The shared triton in the enol of 2-chloromalonaldehyde

In the enol of 2-chloromalonaldehyde (SMILES O=C/C(Cl)=C\O), let x be the part of the nuclei's displacement that changes sign when the triton moves from one O to the other, and y the accompanying part that does not, in mass-weighted units of 0.657 and 0.680 √u Å. In cm⁻¹, on the whole plane,

H = −39.1 ∂²/∂x² − 36.4 ∂²/∂y² + V(x) + 3870(y − x²)², V = −2786x² + 1712x⁴.

The surface was fitted to MP2/def2-TZVP energies near the valley, for |x| ≤ 1 (rms error 80 cm⁻¹); the rounded numbers define H. With other modes frozen and an approximate barrier, its splittings can be far from the molecule's. Bound the lowest levels that are even and odd in x, E₀ and E₁, and δ = E₁ − E₀. All claims are about this model, not about experiment.

Bounds, including intermediate ones, derived ones and any figure marked "at least", are rounded outwards (lower ones down, upper ones up). Percentages and values of δ come from the printed numbers.

The valley y = x² has minima of −1133.4 at x = ±0.902. At each x, the motion in y is an oscillator with ground energy √(36.4·3870) ≥ 375.323. Replacing it by that number lowers H (Brattsev and Epstein's form of the Born–Oppenheimer bound). The remaining −39.1 d²/dx² + V has certified levels above −698.827 and −690.486, so E₀ and E₁ are at least −323.504 and −315.163.

The same oscillator state, f(x)exp(−a(y − x²)²/2) with a = √(3870/36.4), gives Born and Huang's upper bounds. Its dependence on x adds 2·39.1·ax² ≤ 806.4x² to V, and the levels are at most 124.989 and 184.467. Holding the Gaussian at y = 0.62 instead turns V into 1487.628 − 7584.8x² + 5582x⁴, and gives 23.981 and 25.474.

For a convergent lower bound, set aside 0.2 of the spring as a fixed oscillator:

3870(y − x²)² = 774(y − 0.62)² + 3096S² − (774/0.8)(x² − 0.62)², S = y − 0.62 − (x² − 0.62)/0.8.

V plus the negative term is about −19736.35 + 6007.6x² + 744.5(x² − 5.1)². So H is two oscillators, with quanta 969.32 and 335.70, plus squares. Bazley and Fox's S² ≥ SPS, with P the projector on products of N states in x, of one parity, and L in y, and the like for the other square, leaves a finite matrix. The upper ends are Ritz values in (N + 1) × (L + 1) states. Past 8 × 6, each row is the tightest on E₀ of three sizes tried.

N × L | E₀ | E₁ | δ | time
3 × 2 | [−13076, 10] | [−12019, −17] | [−12029, 13059] | 30 ms
4 × 3 | [−10942, −78] | [−9847, −78] | [−9769, 10864] | 30 ms
6 × 4 | [−6450, −101] | [−5291, −91] | [−5190, 6359] | 30 ms
8 × 6 | [−1801, −104] | [−685, −93] | [−581, 1708] | 50 ms
11 × 8 | [−104.376, −104.287] | [−94.111, −94.023] | [10.17, 10.36] | 70 ms
15 × 11 | [−104.3066, −104.3044] | [−94.0426, −94.0402] | [10.2618, 10.2664] | 200 ms

This passes the adiabatic lower bound at 11 × 8. Relative to the zero-point energy 1030, that bound is off by 21%, Born and Huang's by 22% and the fixed Gaussian's by 12%. For this model of the enol of 2-chloromalonaldehyde with a triton, the best bounds above give 10.2618 ≤ δ ≤ 10.2664. Differences of one-sided bounds are not bounds: the valley alone gives δ ≈ 8.341 (too low), Born and Huang's state gives δ ≈ 59.478 (too high) and the fixed Gaussian gives δ ≈ 1.493 (too low). E₀ lies below the saddle's energy plus the zero-point energy in y, by at least 470.

Gaps and ratios use the printed bounds unless stated. Intermediate decimals and uncertified values are each rounded from full precision.